Which occupied and virtual blocks of T1 and T2 matter: 6 electrons in 6 orbitals of the benzenium ion with its C6–H12 and C6–H13 bonds stretched to 1.65 Å

The benzenium ion (C₆H₇⁺, SMILES C1=C[CH+]C=CC1, with its heavy atoms numbered from the left), with its C6–H12 and C6–H13 bonds stretched from 1.10 to 1.65 Å. Bond lengths in Å: C3–C4 1.40; C4–C5 1.37. We keep 6 electrons in 6 localized RHF/6-31G orbitals, and freeze the other 36. Filled in the mean field: 1 = σ(C6–H12), 2 = σ(C6–H13), 3 = π(C3–C4–C5). Empty: 4 = σ*(C6–H12), 5 = σ*(C6–H13), 6 = π*(C4–C5).

H = Σ h_pq E_pq + ½ Σ (pq|rs)(E_pq E_rs − δ_qr E_ps), where E_pq = a_p†a_q + b_p†b_q, and a and b annihilate up and down electrons. Our bounds are for this finite model, defined by these rounded integrals, with h_pq = h_qp, (pq|rs) = (qp|rs) = (rs|pq) and all others zero. Repulsion integrals under 15 were replaced by their mean field. All energies are in millihartree.
h11 = −2249, h22 = −2249, h33 = −1806, h44 = −1868, h55 = −1868, h66 = −1628, h12 = −93, h13 = −32, h14 = −218, h15 = −45, h16 = −37, h23 = 32, h24 = −45, h25 = −218, h26 = 37, h34 = −31, h35 = 31, h36 = 117, h45 = 7, h46 = −7, h56 = 7
(11|11) = 496, (11|22) = 335, (11|33) = 200, (11|44) = 502, (11|55) = 329, (11|66) = 252, (22|22) = 496, (22|33) = 200, (22|44) = 329, (22|55) = 502, (22|66) = 252, (33|33) = 404, (33|44) = 189, (33|55) = 189, (33|66) = 399, (44|44) = 556, (44|55) = 327, (44|66) = 239, (55|55) = 556, (55|66) = 239, (66|66) = 479
(12|12) = 20, (14|14) = 153, (16|16) = 17, (25|25) = 153, (26|26) = 17, (36|36) = 102
(11|12) = 24, (11|15) = 16, (11|16) = 45, (11|24) = 15, (11|25) = 85, (11|26) = −15, (11|34) = 15, (11|36) = −37, (11|46) = 17, (11|56) = −19, (22|12) = 24, (22|14) = 85, (22|15) = 15, (22|16) = 15, (22|24) = 16, (22|26) = −45, (22|35) = −15, (22|36) = −37, (22|46) = 19, (22|56) = −17, (33|14) = 31, (33|16) = −27, (33|25) = 31, (33|26) = 27, (33|36) = 30, (44|12) = 24, (44|14) = −29, (44|15) = 17, (44|16) = 49, (44|25) = 89, (44|26) = −18, (44|34) = 19, (44|36) = −33, (44|56) = −21, (55|12) = 24, (55|14) = 89, (55|16) = 18, (55|24) = 17, (55|25) = −29, (55|26) = −49, (55|35) = −19, (55|36) = −33, (55|46) = 21, (66|13) = 25, (66|14) = 48, (66|16) = −34, (66|23) = −25, (66|25) = 48, (66|26) = 34, (66|36) = −46
(12|15) = 15, (12|24) = 15, (13|36) = −15, (14|25) = 46, (14|46) = 28, (23|36) = 15, (25|56) = −28

We want the energy E of the lowest singlet to within 0.15, using only some blocks of the three-index conditions. A block takes each factor from one class of the mean field's orbitals: occupied (o), {1,2,3}; virtual (v), {4,5,6}. The variational 2-RDM (two-electron reduced density matrix) lower bound, or bootstrap, is a semidefinite program. Its unknowns are the one- and two-body moments (expectation values), and it minimizes ⟨H⟩ under conditions that the true state meets. The moments that it finds, the minimizer, need not be those of any state. They can be taken real, and averaged over spin rotations. We start with the sum rules ⟨N⟩ = 6, ⟨E_pq N⟩ = 6⟨E_pq⟩ and ⟨S²⟩ = 0, and with ⟨O†O⟩ ≥ 0 for every O that removes two electrons (the P condition), adds two (Q) or moves one (G). At each step we try further conditions, shortlist them, and from that list keep the cheapest that meets the target, or else the cheapest that gains at least nine tenths as much as the best. A new block can be a matrix of its own, or share one with other blocks, which adds the entries between them. If it joins the last matrix that we kept, we count only the rise in cost.

For orbital 1, say, α1 = a1†a1, β1 = b1†b1, α1′ = 1 − α1, n1 = E11, m1 = 2 − n1, S1 is its spin, and z1 and d1 project on zero and double occupation. A configuration lists the number of electrons in each orbital. The upper bound comes from a trial state, here the lowest singlet eigenvector, at −8387.816. Its main configurations, with their weights rounded down, are 222000 91.0%, 022200 3.0%, 202020 3.0%, 220002 1.7%, 112110 0.28%, 002220 0.13%. Numbers are computed in floating point unless they are called proved. Proved bounds are rounded outwards. Unproved energies and gains can be off by 1 in their last digit, as we round them so that they add up. Working uses the printed numbers, an expectation value given without working uses the unrounded moments, and a 0 may be a small number rounded.

Step 1. P, Q and G give −8391.176, which leaves a gap of 3.360. We show a few of the moments, rounded, in units of 10⁻⁴. We mostly pick ones that differ a lot from the trial state's, or that a test below depends on.
moment | meaning | trial state | minimizer
z2 | σ(C6–H13) empty | 328 | 353
m1m2 | holes in σ(C6–H12) times holes in σ(C6–H13) | 87 | 637
m1n5 | holes in σ(C6–H12) times electrons in σ*(C6–H13) | 87 | 616
m2n4 | holes in σ(C6–H13) times electrons in σ*(C6–H12) | 87 | 616
m2n5 | holes in σ(C6–H13) times electrons in σ*(C6–H13) | 1345 | 1448
S2·S4 | spin correlation of σ(C6–H13) and σ*(C6–H12) | 0 | −25
E41E52 | electrons from σ(C6–H12) to σ*(C6–H12) and from σ(C6–H13) to σ*(C6–H13) | −1076 | −1350
Against the trial state, the minimizer changes the terms of H that move no electrons by +7.61. Among the others, it saves most on moving two electrons from σ(C6–H12) and σ(C6–H13) to σ*(C6–H12) and σ*(C6–H13) (−2.53), then a pair from σ(C6–H12) to σ*(C6–H12) (−1.14), then a pair from σ(C6–H13) to σ*(C6–H13) (−1.14).
With K = n4 + n5 + n6 electrons excited, ⟨K(K − 1)⟩/⟨K⟩ would be 1 for double excitations alone. It is 1.11 in the trial state and 1.92 in the minimizer, whose excitations come in larger bunches.

To find the numbered tests, we scan thousands of simple three-index inequalities at the minimizer, and pick a few that it breaks, favouring short ones with a large estimated gain.

Erdahl's T1 condition is ⟨O†O + OO†⟩ ≥ 0 for any sum O of products of three annihilators. The three-body terms cancel.
(1) This tests the amplitude for moving two electrons from σ(C6–H13) and σ*(C6–H12) to σ(C6–H12) and σ*(C6–H13) with the T1 operators u = a2a4b5, v = b1a2a4 and w = a1a5b5, writing (u,v) for ⟨u†v + vu†⟩.
(u,u) = ⟨α2α4β5 + α2′α4′β5′⟩ = ⟨½ m2 − ¼ m2n4 − ¼ m2n5 + ¼ n4n5 + ⅓ S2·S4 − ⅓ S2·S5 − ⅓ S4·S5⟩ = ½(757) − ¼(616) − ¼(1448) + ¼(596) + ⅓(−25) − ⅓(−29) − ⅓(24) ≈ 4.8
(v,v) = ⟨β1α2α4 + β1′α2′α4′⟩ = ⟨½ n4 + ¼ m1m2 − ¼ m1n4 − ¼ m2n4 − ⅓ S1·S2 − ⅓ S1·S4 + ⅓ S2·S4⟩ = ½(762) + ¼(637) − ¼(1448) − ¼(616) − ⅓(17) − ⅓(−29) + ⅓(−25) ≈ 19.9
(w,w) = ⟨α1α5β5 + α1′α5′β5′⟩ = ⟨½ m1 + d5 − ½ m1n5⟩ = ½(757) + 352 − ½(616) = 422.5
(u,v) = ⟨−b5†b1α2′ + b5†b1α4⟩ = ⟨−⅓ E51m2 + ⅓ E51n4 + ⅙ E52E21 + ⅙ E41E54⟩ = −⅓(42) + ⅓(−50) + ⅙(8) + ⅙(11) = −27.5
(u,w) = ⟨a1†a5†a4a2⟩ = ⟨⅙ E12E54 − ⅙ E52E14⟩ = ⅙(−282) − ⅙(483) = −127.5
(v,w) = 0
For O = 4u + 2v + w, (O,O) = 16(4.8) + 4(19.9) + 422.5 + 16(−27.5) + 8(−127.5) + 4(0) ≈ −881, which is impossible. The trial state gives 249.

T2 is like T1, but for products of a creator followed by two annihilators.
(2) This tests the amplitude for moving two electrons from σ(C6–H13) and σ*(C6–H12) to σ(C6–H12) and σ*(C6–H13) with the T2 operators u = b2†a2a4, v = b2†a1a5 and w = b4†a2a4.
(u,u) = ⟨α2β2′α4 + α2′β2α4′⟩ = ⟨½ m2 − z2 + ⅔ S2·S4⟩ = ½(757) − 353 + ⅔(−25) ≈ 8.8
(v,v) = ⟨α1β2′α5 + α1′β2α5′⟩ = ⟨½ m1 − ¼ m1m2 − ¼ m1n5 + ¼ m2n5 + ⅓ S1·S2 + ⅓ S1·S5 + ⅓ S2·S5⟩ = ½(757) − ¼(637) − ¼(616) + ¼(1448) + ⅓(17) + ⅓(−25) + ⅓(−29) ≈ 415
(w,w) = ⟨α2α4β4′ + α2′α4′β4⟩ = ⟨½ n4 − d4 + ⅔ S2·S4⟩ = ½(762) − 352 + ⅔(−25) ≈ 12.3
(u,v) = ⟨a1†a5†a4a2⟩ = ⟨⅙ E12E54 − ⅙ E52E14⟩ = ⅙(−282) − ⅙(483) = −127.5
(u,w) = ⟨b4†b2α2′ − b4†b2α4⟩ = ⟨−½ E42n4 + ½ E42m2⟩ = −½(29) + ½(−2) = −15.5
(v,w) = 0
For O = 4u + v + w, (O,O) = 16(8.8) + 415 + 12.3 + 8(−127.5) + 8(−15.5) + 2(0) ≈ −576, which is impossible. The trial state gives 194.

A condition's cost is its number of Lagrange multipliers: one for an equation or inequality, and r(r + 1)/2 for each spin block with r rows, which makes 2034 for P, Q and G. Its least eigenvalue is that of its matrix at the current minimizer, in the moments' units, with a row for each distinct product of operators. Its gain is the rise in the bound when we add it and solve again.
condition | cost | least eigenvalue | gain
T1 on ooo | 37 | 9221 | 0.000
T1 on oov | 423 | −41 | 0.716
T1 on ovv | 423 | −67 | 0.750
T1 on vvv | 37 | 9226 | 0.000
T2 on o†oo | 423 | −41 | 0.036
T2 on o†ov | 1863 | −66 | 0.710
T2 on o†vv | 423 | 9213 | 0.000
T2 on v†oo | 423 | 9209 | 0.000
T2 on v†ov | 1863 | −52 | 0.466
T2 on v†vv | 423 | −18 | 0.032
We keep T1 on ovv, and the gap falls to 2.610.

Step 2.
moment | meaning | trial state | minimizer
m1n5 | holes in σ(C6–H12) times electrons in σ*(C6–H13) | 87 | 374
m1n6 | holes in σ(C6–H12) times electrons in π*(C4–C5) | 38 | 261
m3n5 | holes in π(C3–C4–C5) times electrons in σ*(C6–H13) | 41 | 280
n4n5 | electrons in σ*(C6–H12) times electrons in σ*(C6–H13) | 86 | 393
E51E42 | electrons from σ(C6–H12) to σ*(C6–H13) and from σ(C6–H13) to σ*(C6–H12) | 531 | 769
⟨K(K − 1)⟩/⟨K⟩ is 1.82, against 1.11 in the trial state.

(3) This tests the amplitude for moving an electron from σ(C6–H12) to σ*(C6–H13) with the T1 operators u = a1a3a6, v = a3a5a6 and w = a2a3a6.
(u,u) = ⟨α1α3α6 + α1′α3′α6′⟩ = ⟨½ n6 + ¼ m1m3 − ¼ m1n6 − ¼ m3n6 + ⅓ S1·S3 + ⅓ S1·S6 + ⅓ S3·S6⟩ = 11
(v,v) = ⟨α3α5α6 + α3′α5′α6′⟩ = ⟨½ m3 − ¼ m3n5 − ¼ m3n6 + ¼ n5n6 + ⅓ S3·S5 + ⅓ S3·S6 + ⅓ S5·S6⟩ = 2
(w,w) = ⟨α2α3α6 + α2′α3′α6′⟩ = ⟨½ n6 + ¼ m2m3 − ¼ m2n6 − ¼ m3n6 + ⅓ S2·S3 + ⅓ S2·S6 + ⅓ S3·S6⟩ = 11
(u,v) = ⟨a5†a1α3′ − a5†a1α6⟩ = ⟨⅙ E51m3 − ⅙ E51n6 + ⅙ E53E31 + ⅙ E61E56⟩ = −15
(u,w) = ⟨−a2†a1α3′ + a2†a1α6⟩ = ⟨−⅙ E21m3 + ⅙ E21n6 − ⅙ E23E31 − ⅙ E61E26⟩ = 10
(v,w) = ⟨a5†a2α3′ − a5†a2α6⟩ = ⟨⅙ E52m3 − ⅙ E52n6 + ⅙ E53E32 + ⅙ E62E56⟩ = 1
For O = 2u + 2v − w, (O,O) = 4(11) + 4(2) + 11 + 8(−15) − 4(10) − 4(1) = −101, which is impossible. The trial state gives 19.7.

(4) This tests the amplitude for moving two electrons from σ(C6–H13) and σ*(C6–H12) to σ(C6–H12) and σ*(C6–H13) with the T2 operators u = b4†a2a5, v = b4†a4a5 and w = b1†a2a4.
(u,u) = ⟨α2β4′α5 + α2′β4α5′⟩ = ⟨½ n5 + ¼ m2n4 − ¼ m2n5 − ¼ n4n5 + ⅓ S2·S4 + ⅓ S2·S5 + ⅓ S4·S5⟩ = ½(752) + ¼(374) − ¼(1430) − ¼(393) + ⅓(−10) + ⅓(−29) + ⅓(2) ≈ 1.4
(v,v) = ⟨α4β4′α5 + α4′β4α5′⟩ = ⟨½ n4 − d4 + ⅔ S4·S5⟩ = ½(752) − 347 + ⅔(2) ≈ 30
(w,w) = ⟨β1′α2α4 + β1α2′α4′⟩ = ⟨½ m2 − ¼ m1m2 + ¼ m1n4 − ¼ m2n4 + ⅓ S1·S2 + ⅓ S1·S4 + ⅓ S2·S4⟩ = ½(751) − ¼(350) + ¼(1430) − ¼(374) + ⅓(7) + ⅓(−29) + ⅓(−10) ≈ 541
(u,v) = ⟨−a4†a2β4 + a4†a2α5⟩ = ⟨−½ E42n4 + ⅙ E42n5 − ⅙ E52E45⟩ = −½(28) + ⅙(−34) − ⅙(8) = −21
(u,w) = ⟨−a4†b4†b1a5⟩ = ⟨−½ E41E45⟩ = −½(−8) = 4
(v,w) = ⟨a5†b1†b4a2⟩ = ⟨⅙ E12E54 + ⅓ E52E14⟩ = ⅙(−177) + ⅓(448) ≈ 120
For O = 4u + 4v − w, (O,O) = 16(1.4) + 16(30) + 541 + 32(−21) − 8(4) − 8(120) ≈ −621, which is impossible. The trial state gives 210.

From here on we list a block on its own only if its least eigenvalue is negative, and among the six lowest for single blocks. We try only a few shared matrices: up to five that add a block to the last matrix that we kept and, from step 3, up to two that pair new blocks of the other type, T1 or T2. Where there are more to choose from, we compare their least eigenvalues, and favour low ones. We solve with 12 conditions, and list 6.
condition | cost | least eigenvalue | gain
T1 on oov | 423 | −16 | 0.119
T2 on o†ov | 1863 | −15 | 0.171
T2 on v†ov | 1863 | −12 | 0.103
T1 on ovv and ooo in one matrix | 262 | −15 | 0.260
T1 on ovv and oov in one matrix | 1233 | −62 | 1.378
T1 on ovv and vvv in one matrix | 262 | −6.3 | 0.114
The last addition has cut the gain of T1 on oov from 0.716 to 0.119. We keep T1 on ovv and oov in one matrix, and the gap falls to 1.232.

Step 3.
moment | meaning | trial state | minimizer
m1n6 | holes in σ(C6–H12) times electrons in π*(C4–C5) | 38 | 91
m2n6 | holes in σ(C6–H13) times electrons in π*(C4–C5) | 38 | 91
n4n6 | electrons in σ*(C6–H12) times electrons in π*(C4–C5) | 33 | 82
E63² | a pair from π(C3–C4–C5) to π*(C4–C5) | −2734 | −2784
E41E52 | electrons from σ(C6–H12) to σ*(C6–H12) and from σ(C6–H13) to σ*(C6–H13) | −1076 | −1196

We solve with 12 conditions, and list 5.
condition | cost | least eigenvalue | gain
T2 on v†ov | 1863 | −0.13 | 0.000
T1 on ovv, oov and ooo in one matrix | 487 | −11 | 0.365
T1 on ovv, oov and vvv in one matrix | 487 | −8.3 | 0.444
T2 on o†ov and v†ov in one matrix | 7371 | −10 | 0.168
T2 on v†ov and v†vv in one matrix | 3987 | −7.0 | 0.097
We keep T1 on ovv, oov and vvv in one matrix, and the gap falls to 0.788.

Step 4.
moment | meaning | trial state | minimizer
m1m3 | holes in σ(C6–H12) times holes in π(C3–C4–C5) | 31 | 55
m3n4 | holes in π(C3–C4–C5) times electrons in σ*(C6–H12) | 41 | 69
m3n5 | holes in π(C3–C4–C5) times electrons in σ*(C6–H13) | 41 | 69
E63² | a pair from π(C3–C4–C5) to π*(C4–C5) | −2734 | −2773
E41E52 | electrons from σ(C6–H12) to σ*(C6–H12) and from σ(C6–H13) to σ*(C6–H13) | −1076 | −1174
Against the trial state, the minimizer changes the terms of H that move no electrons by +2.11. Among the others, it saves most on moving two electrons from σ(C6–H12) and σ(C6–H13) to σ*(C6–H12) and σ*(C6–H13) (−0.91), then a pair from π(C3–C4–C5) to π*(C4–C5) (−0.40).

We solve with 10 conditions, and list 3.
condition | cost | least eigenvalue | gain
T1 on ovv, oov, vvv and ooo in one matrix | 552 | −5.9 | 0.126
T2 on o†ov and v†ov in one matrix | 7371 | −4.8 | 0.055
T2 on v†ov and v†vv in one matrix | 3987 | −1.1 | 0.007
We keep T1 on ovv, oov, vvv and ooo in one matrix, and the gap falls to 0.662.

In one more step we solve with 8 conditions, but the one that we would keep narrows the gap by only 6%. We stop without it.

T2′ extends T2 by letting each of its two squares add its own single annihilators, on any of the same orbitals, to O.
These four additions cost 2695, and fall short of the target. For comparison, P, Q and G would leave 0.662 with all of T1 at a cost of 2695, or 0.119 with all of T2′ at a cost of 30201.

For the conditions that we kept, the Lagrange multipliers write H as a constant plus terms with nonnegative expectation values (a sum-of-squares certificate, too long to print). Rounding them and the trial state, checking in exact arithmetic and rounding the result outwards proves −8388.478 ≤ E ≤ −8387.815.
Evaluating the certificate in the trial state shows where the remaining gap is, rounded so as to add up: 0.071 in P, 0.013 in Q, 0.365 in G and 0.213 in T1 on ovv, oov, vvv and ooo in one matrix.